Building Bazley's bound for ¹Σ⁺, ³Σ⁺ and ³Π in BeLiH⁶⁺ (line, R = 1 bohr)

Two electrons move in the continuum around fixed nuclei: Be, Li and H lie on a line in that order, with spacing R, where R = 1. In atomic units Ĥ = h₁ + h₂ + 1/r₁₂, with h = −∇²/2 − 4/r_Be − 3/r_Li − 1/r_H. Energies omit the nuclear repulsion, 3/1 + 12/1 + 4/2 = 17. The point group is C∞v, of whose rotations about the z axis only multiples of 45° are used to sort the states. In each of the sectors ¹Σ⁺ (totally symmetric), ³Σ⁺ and ³Π (transforming like x), the levels are E₀ ≤ E₁ ≤ …, with each multiplet counted once. Which configurations carry the lower bound on E₀?

Bounds are rounded outwards (lower ones down, upper ones up). Gaps and percentages come from the printed numbers.

The states of h below −1.57 are counted by the eigenvalues above 1 of its Birman–Schwinger kernel. Expanding that in 1950 Sturmians, with a bound on the rest, shows that eigenvalue number 30 is at most 0.983, so there are only 29: 9×σ + 6×π + 3×δ + φ. Gaussian orbitals |i⟩ approximate those, and 3×σ + 2×π more, marked °, allow for correlation. Bounds on their residuals prove h ≥ Σ eᵢ|i⟩⟨i| − 1.57(1 − P), where P projects on all 36. These are the main ones used below, with their radius about the centre of charge, their mean inverse distance from each kind of centre (which shows where they sit) and their e:

orbital | √⟨r²⟩ | ⟨1/r_Be⟩ | ⟨1/r_Li⟩ | ⟨1/r_H⟩ | e
1σ | 0.697 | 3.70 | 1.24 | 0.55 | −11.710
2σ | 0.674 | 1.44 | 2.99 | 0.94 | −8.984
1π | 1.07 | 1.12 | 1.05 | 0.61 | −5.133
3σ | 1.39 | 0.82 | 1.11 | 1.42 | −4.608
4σ | 1.4 | 1.13 | 0.81 | 0.59 | −4.180
5σ | 1.6 | 0.93 | 1.01 | 0.59 | −3.670
2π | 1.5 | 0.83 | 0.85 | 0.70 | −3.485
3π | 2.2 | 0.59 | 0.60 | 0.44 | −2.653
6σ | 2.2 | 0.66 | 0.69 | 0.80 | −2.440
7σ | 2.6 | 0.51 | 0.55 | 0.54 | −2.325
6π | 3.8 | 0.37 | 0.37 | 0.30 | −1.607
10σ° | 1.7 | 1.54 | 1.26 | 0.68 | −1.279
11σ° | 1.5 | 1.84 | 2.48 | 0.88 | −0.971
12σ° | 1.7 | 2.62 | 1.16 | 0.61 | −0.595
8π° | 1.9 | 1.20 | 1.27 | 0.58 | −0.191

Without repulsion a configuration has its bare energy, the sum of its e. A state with an electron outside P is only known to lie above −11.710 − 1.57 = −13.280, a ceiling on every bound from these orbitals. Bazley's projection restores part of the repulsion: by Cauchy–Schwarz, 1/r₁₂ is at least the operator that is (Q r₁₂ Q)⁻¹ on a set Q of configurations and 0 elsewhere, so that replacement lowers every level. A bound is set either by an eigenvalue of the matrix inside Q or by something left outside. Q starts from the lowest configuration. Each later step adds the lowest one outside if that holds the bound down, and otherwise the one that gains most at that step. The first few give a certificate: with their bare energies D on a diagonal and a rounded matrix M ≥ Q r₁₂ Q, completing squares in D + M⁻¹ − x leaves as many negative ones as there are eigenvalues below x. That is done with the exact M⁻¹ and shown rounded, without terms under 0.0005, and rounding M and x can leave it a little below the table's row for the same configurations. The conclusions use each table's last row, and not these short certificates.

¹Σ⁺ has 12·13/2 (σ⊗σ) + 8·9/2 (π⊗π) + 3·4/2 (δ⊗δ) + 1·2/2 (φ⊗φ) = 121 configurations. From above, 256 correlated Gaussians give −21.3586, which leaves 2.0614 to recover from bare (1σ)².

added to Q | its bare energy | bound set by | E₀ ≥ | recovered
(1σ)² | −11.710 − 11.710 = −23.420 | Q's matrix | −21.787 | 79.2%
1σ 2σ | −11.710 − 8.984 = −20.694 | Q's matrix | −21.741 | 81.4%
1σ 4σ | −11.710 − 4.180 = −15.890 | Q's matrix | −21.709 | 83.0%
(2σ)² | −8.984 − 8.984 = −17.968 | Q's matrix | −21.686 | 84.1%
1σ 12σ° | −11.710 − 0.595 = −12.305 | Q's matrix | −21.669 | 84.9%
1σ 11σ° | −11.710 − 0.971 = −12.681 | Q's matrix | −21.652 | 85.8%
1σ 7σ | −11.710 − 2.325 = −14.035 | Q's matrix | −21.638 | 86.4%
all 121 |  | Q's matrix | −21.518 | 92.3%

For the first three, with x = −21.713:

rows of M | rows of M⁻¹, to four decimals | diagonal of D + M⁻¹ − x
0.613  −0.176  −0.125 | 1.7708  0.3583  0.1795 | 0.0638
−0.176  0.903  −0.066 | 0.3583  1.1838  0.0900 | 2.2028
−0.125  −0.066  1.365 | 0.1795  0.0900  0.7534 | 6.5764

The quadratic form is about 6.576(v₃ + 0.027v₁ + 0.014v₂)² + 2.202(v₂ + 0.162v₁)² + 0.0014v₁². Outside Q nothing is below (2σ)² at −17.968, so E₀ ≥ −21.713, against the table's −21.709.

³Σ⁺ has 12·11/2 (σ⊗σ) + 8·7/2 (π⊗π) + 3·2/2 (δ⊗δ) = 97 configurations. From above, 256 correlated Gaussians give −19.6866, which leaves 1.0074 to recover from bare 1σ 2σ.

added to Q | its bare energy | bound set by | E₀ ≥ | recovered
1σ 2σ | −11.710 − 8.984 = −20.694 | Q's matrix | −19.796 | 89.1%
1σ 3σ | −11.710 − 4.608 = −16.318 | Q's matrix | −19.783 | 90.4%
2σ 3σ | −8.984 − 4.608 = −13.592 | Q's matrix | −19.771 | 91.6%
2σ 5σ | −8.984 − 3.670 = −12.654 | Q's matrix | −19.765 | 92.2%
2σ 10σ° | −8.984 − 1.279 = −10.263 | Q's matrix | −19.759 | 92.8%
2σ 6σ | −8.984 − 2.440 = −11.424 | Q's matrix | −19.752 | 93.5%
1σ 10σ° | −11.710 − 1.279 = −12.989 | Q's matrix | −19.748 | 93.9%
all 97 |  | Q's matrix | −19.720 | 96.7%

For the first three, with x = −19.772:

rows of M | rows of M⁻¹, to four decimals | diagonal of D + M⁻¹ − x
1.114  −0.181  −0.160 | 0.9267  0.0930  0.0971 | 0.0047
−0.181  1.643  0.154 | 0.0930  0.6244  −0.0589 | 4.0784
−0.160  0.154  1.380 | 0.0971  −0.0589  0.7425 | 6.9225

The quadratic form is about 6.922(v₃ + 0.014v₁ − 0.009v₂)² + 4.078(v₂ + 0.023v₁)² + 0.0012v₁². Outside Q nothing is below 1σ 4σ at −15.890, so E₀ ≥ −19.772, against the table's −19.771.

³Π has 12·8 (σ⊗π) + 8·3 (π⊗δ) + 3·1 (δ⊗φ) = 123 configurations. From above, 256 correlated Gaussians give −15.8703, which leaves 0.9727 to recover from bare 1σ 1π.

added to Q | its bare energy | bound set by | E₀ ≥ | recovered
1σ 1π | −11.710 − 5.133 = −16.843 | Q's matrix | −15.988 | 87.9%
1σ 3π | −11.710 − 2.653 = −14.363 | Q's matrix | −15.971 | 89.6%
1σ 2π | −11.710 − 3.485 = −15.195 | Q's matrix | −15.963 | 90.5%
1π 4σ | −5.133 − 4.180 = −9.313 | Q's matrix | −15.957 | 91.1%
1σ 8π° | −11.710 − 0.191 = −11.901 | Q's matrix | −15.951 | 91.7%
1σ 6π | −11.710 − 1.607 = −13.317 | Q's matrix | −15.942 | 92.6%
2σ 2π | −8.984 − 3.485 = −12.469 | Q's matrix | −15.936 | 93.2%
all 123 |  | Q's matrix | −15.900 | 96.9%

For the first three, with x = −15.964:

rows of M | rows of M⁻¹, to four decimals | diagonal of D + M⁻¹ − x
1.170  −0.258  −0.177 | 0.8908  0.1003  0.0922 | 0.0118
−0.258  2.161  0.142 | 0.1003  0.4768  −0.0321 | 2.0778
−0.177  0.142  1.556 | 0.0922  −0.0321  0.6561 | 1.4251

The quadratic form is about 2.078(v₂ + 0.048v₁ − 0.015v₃)² + 1.425(v₃ + 0.066v₁)² + 0.0008v₁². Outside Q nothing is below 2σ 1π at −14.117, so E₀ ≥ −15.964, against the table's −15.963.

Taking out of the full Q every configuration with an orbital of one symmetry lowers the bounds by:

orbitals | ¹Σ⁺ | ³Σ⁺ | ³Π
σ | 1.902 (to bare (1σ)²) | 0.974 (to bare 1σ 2σ) | 0.943 (to bare 1σ 1π)
π | 0.042 | 0.005 | 0.943 (to bare 1σ 1π)
δ | under 0.001 | under 0.001 | 0.005
φ | under 0.001 | unused | under 0.001

The full bounds took 30 s. In the vector that attains each (uncertified), the slack comes from the projected repulsion and from replacing h by e. Those two parts reach from the unrounded bound up to that vector's own true energy, and so need not add up to the gap to the Gaussians' upper bound. That gap is also given relative to the ionization energy (the ion's ground energy, from a separate trial function, less this level's upper bound: −11.700 + 21.358 = 9.658 for ¹Σ⁺, −11.700 + 19.686 = 7.986 for ³Σ⁺, −11.700 + 15.870 = 4.170 for ³Π).

sector | leading weights | true − projected repulsion | ⟨h₁ + h₂⟩ − bare | gap
¹Σ⁺ | (1σ)² 0.959, 1σ 2σ 0.034, (2σ)² 0.0025 | 1.9144 − 1.7582 = 0.1562 | 0.0229 | 0.1594 (1.7%)
³Σ⁺ | 1σ 2σ 0.997, 1σ 3σ 0.0010, 2σ 3σ 0.00033 | 0.9755 − 0.9619 = 0.0136 | 0.0204 | 0.0334 (0.42%)
³Π | 1σ 1π 0.985, 1σ 2π 0.0073, 1σ 3π 0.0049 | 0.9258 − 0.9065 = 0.0193 | 0.0135 | 0.0297 (0.71%)